Two bosons on a ring with a lattice of three wells

Two bosons (ħ = m = 1) move in the continuum on a ring of circumference 6, with −3 ≤ x ≤ 3, in the potential v(x) = −2 cos(πx). They have the Rydberg-dressed repulsion w(r) = 1/[1 + r⁶] along the chord r = (6/π)|sin(πΔx/6)|. E is the lowest level without flux. What does a flux Φ of half a quantum do?

Bounds, including those on w and one-particle levels, are rounded outwards (lower ones down, upper ones up). Gaps come from the printed numbers.

The lowest one-particle levels are:
Φ | orbital | free wavenumber | energy to first order in v | certified at least
0 | 1 | 0 | 0 + 0 | −0.380
0 | 2, 3 | ±(1/3)π | 0.548 + 0 ± 0 | −0.031, −0.031
½ | 1, 2 | ±(1/6)π | 0.137 + 0 ± 0 | −0.281, −0.281
Dropping w gives E ≥ −2 × 0.380 = −0.760, and w ≥ w(6/π) ≥ 0.020 raises that to −0.740.

A preliminary trial state gives E ≤ −0.52. Bazley's inequality w ≥ P[P(w + c)⁻¹P]⁻¹P − c holds for any projection P and shift c > 0. If P keeps the orbital products with energy under the cutoff −0.52 + c, all others stay at or above −0.52, and a finite matrix gives the bound. For the orbitals (1,1) alone, ⟨w⟩ ≈ 0.378 would become 1/4.404 − 0.1 ≈ 0.127 at c = 0.1. The cutoff −0.42 keeps one state and gives −0.633.

Rayleigh–Ritz gives upper bounds, and gaps are relative to w's effect, 0.233.
c | cutoff | states | lower | upper | gap | time
0.1 | −0.42 | 1 | −0.64 | −0.38 | 112% | 30 ms
0.3 | −0.22 | 3 | −0.57 | −0.38 | 82% | 40 ms
5 | 4.48 | 12 | −0.5274 | −0.5261 | 0.56% | 40 ms
10 | 9.48 | 31 | −0.52713 | −0.52693 | 0.086% | 40 ms
30 | 29.48 | 94 | −0.5270694 | −0.5270672 | 0.00094% | 50 ms
At the fixed cutoff 9.48, c = 0.5 gives −0.528668, c = 5 gives −0.527291, c = 10 gives −0.527125 and c = 11 gives only the omitted states' 9.48 − 11 = −1.52. Altogether −0.5270694 ≤ E ≤ −0.5270672.

The same method encloses the other state.
state | bound without w | main orbitals and weight | lower | upper | minus E
lowest level at Φ = ½ | −0.562 | degenerate | −0.3558558 | −0.3558537 | [0.1712114, 0.1712157]
The flux raises the ground state by between 0.1712114 and 0.1712157.

Other repulsions give:
w | ground state at Φ = 0 | at Φ = ½ | shift
0.1/[1 + r⁶] | [−0.72404, −0.72403] | [−0.52691, −0.52690] | [0.19712, 0.19714]
0.25/[1 + r⁶] | [−0.67771, −0.67770] | [−0.48462, −0.48461] | [0.19308, 0.19310]
0.5/[1 + r⁶] | [−0.61572, −0.61570] | [−0.43133, −0.43132] | [0.18437, 0.18440]
1.5/[1 + r⁶] | [−0.46267, −0.46266] | [−0.29798, −0.29796] | [0.16468, 0.16471]